Boundary terms in a cluster bound for the infinite-U Hubbard model on the ladder with decorated rungs at n = 4/9

Spin-½ electrons move on an infinite one-dimensional lattice with sites A, B and C in each cell, and the operators c are projected so that no site is doubly occupied. Each cell's bonds, with the far end's cell offset in brackets, are of two types:
  α (legs): A–A(1), C–C(1), with t = 1
  β (rungs): A–B, B–C, with t = 0.5
Coordination numbers are 3 for A and C, and 2 for B.

  H = −Σ_bonds t T_ij,

with T_ij = Σ_σ (c†_iσ c_jσ + h.c.) and n_i = n_i↑ + n_i↓. There are n = 4/9 electrons per site, or 4/3 per cell, and e is the ground-state energy per site.

Take the cluster A0 A1 A2 B2 A3 A4, with sites numbered 1 to 6 in that order. Sites are named by position, so B1 is site B of cell 1. Which equalities between the means of equivalent operators raise its lower bound on e most, once the weights of H's own terms are optimized?

Bounds are rounded outwards (lower ones down, upper ones up). Gaps and percentages come from the printed numbers.

Averaging a ground state over the lattice's symmetries keeps its energy and gives equivalent terms equal means. The equivalent sites are A ~ C. So if a cluster operator h has the same total coefficient, for each type of term, as one cell of H − μ Σ n_i, then 3e − (4/3)μ = ⟨h⟩, which is at least the lowest level λ of h over all sectors of particle number and Sᶻ. Each bound has its own best μ, and a cluster's means refer to a mixture of the lowest states of h with the right density. The cluster has the bonds α 12 23 35 56, β 34. Equal weights give
  h = −0.5(T_12 + T_23 + T_35 + T_56) − T_34 − μ[0.4(n_1 + n_2 + n_3 + n_5 + n_6) + n_4],
and e ≥ −0.6906 at μ ≈ −0.73. The largest sector has 90 states. Some of the means that should agree are (uncertified)
  T_12 0.877, T_23 0.369;
  n_1 0.487, n_2 0.471, n_3 0.565.
The optimized weights, at μ = −0.25, round to
  h = −0.34(T_12 + T_56)/2 − 1.66(T_23 + T_35)/2 − T_34 + 0.06(n_1 + n_6)/2 + 0.13(n_2 + n_5)/2 + 0.31 n_3 + 0.25 n_4.
With 0, 1, 2, … electrons the lowest levels are about 0.00, −1.33, −1.546, −1.546, −1.44, −1.03, 0.75. The proved minimum gives e ≥ [−1.5459 − 0.25 × 4/3]/3 ≥ −0.6265. Keeping more decimals of the minimum gives −0.6264.

Upper bounds come from trial states. Uncorrelated sites, filled at random, have energy 0. A Fermi sea with one fixed spin direction on each site (a net spin of 0.22 per site) gives e ≤ −0.5286. Matrix-product states of bond dimension 16, 40 and 100 give e ≤ −0.5201, −0.5331 and −0.5372. A gap is the distance from a lower bound to −0.5372, relative to the energy 0.5372 gained over the uncorrelated sites.

If operators F and G are equivalent in the lattice, a multiple of F − G may be added to h, and the best one forces ⟨F⟩ = ⟨G⟩. Below, operators are averaged over the permutations generated by (1 6)(2 5). We write S_i for the spin at i and S_ij = ½ c†_i σ c_j + h.c. (σ being the Pauli matrices). For the five types of operator whose means disagree most, among simple ones on up to three orbitals, imposing just the most violated relation gives
  T_25 − T_13, with mean 0.207: e ≥ −0.6198;
  n_3 T_25 − n_2 T_13, with mean 0.142: e ≥ −0.6200;
  S_1·S_23 − S_2·S_35, with mean 0.090: e ≥ −0.6229;
  n_1 T_25 − n_2 T_36, with mean 0.080: e ≥ −0.6230;
  n_3 T_15 − n_2 T_15, with mean 0.077: e ≥ −0.6213.
Each step below makes such trials and keeps the best, reoptimizing all coefficients. An arrow is a translation, and ~ another symmetry.
step | F | G | their sites | ⟨F⟩, ⟨G⟩ before | both after | lower bound | its rise as a share of the starting gap
1 | T_25 | T_13 | A1 A3 → A0 A2 | 0.490, 0.283 | 0.315 | −0.6198 | 7.4%
2 | S_2·S_15 | S_3·S_15 | A1 A0 A3 ~ A2 A0 A3 | −0.085, −0.116 | −0.096 | −0.6164 | 3.8%
3 | n_1 n_3 | n_2 n_5 | A0 A2 → A1 A3 | 0.224, 0.209 | 0.219 | −0.6159 | 0.6%
4 | S_2·S_13 | S_3·S_25 | A1 A0 A2 → A2 A1 A3 | −0.132, −0.142 | −0.136 | −0.6157 | 0.2%
5 | S_2·S_56 | S_1·S_35 | A1 A3 A4 → A0 A2 A3 | −0.022, −0.031 | −0.025 | −0.6150 | 0.8%
6 | n_2 T_15 | n_3 T_15 | A1 A0 A3 ~ A2 A0 A3 | 0.029, 0.026 | 0.026 | −0.6150 | 0%
7 | S_2·S_3 | S_1·S_2 | A1 A2 → A0 A1 | −0.068, −0.072 | −0.070 | −0.6149 | 0.1%

Optimizing the weights of H's terms imposes 3 relations and gives −0.6264. Whole families add to that:
family | more relations | lower bound | share of that gap closed
+ S_k·S_ij | 6 | −0.6173 | 10%
+ n_k T_ij | 6 | −0.6187 | 8.6%
+ T_ij | 1 | −0.6198 | 7.4%
+ n_k S_i·S_j | 6 | −0.6215 | 5.5%
+ S_i·S_j | 2 | −0.6217 | 5.3%
+ n_i n_j | 2 | −0.6231 | 3.7%
+ n_k n_i n_j | 2 | −0.6244 | 2.2%
+ the families on up to two orbitals together | 5 | −0.6181 | 9.3%
+ the families on up to three orbitals together | 25 | −0.6139 | 14%
The single families' largest mismatches at the optimized weights are S_1·S_23 −0.089 against S_2·S_35 −0.179; n_3 T_25 0.213 against n_2 T_13 0.071; T_25 0.490 against T_13 0.283; n_2 S_5·S_6 −0.013 against n_1 S_3·S_5 −0.041; S_1·S_2 −0.034 against S_2·S_3 −0.096; n_1 n_3 0.224 against n_2 n_5 0.190; n_1 n_2 n_3 0.031 against n_2 n_3 n_5 0.018.
The last row took 1 s from a warm start, and the seven chosen relations reach 92% of its gain over their starting point.

The gap 0.0767 of the best bound splits among the terms of H by the difference of their uncertified means:
term | coefficient per site | mean in the bound | in the best trial state | part of the gap
T_ij on α bonds | −2/3 | 0.618 | 0.564 | 0.036
T_ij on β bonds | −1/3 | 0.606 | 0.484 | 0.041

Result: −0.6139 ≤ e ≤ −0.5372, a gap of 14%. The lower bound comes from adding the families on up to three orbitals together, by a separate certificate that is not shown. The best mean-field energy found, −0.5286, is too high by 0.0086 to 0.0853.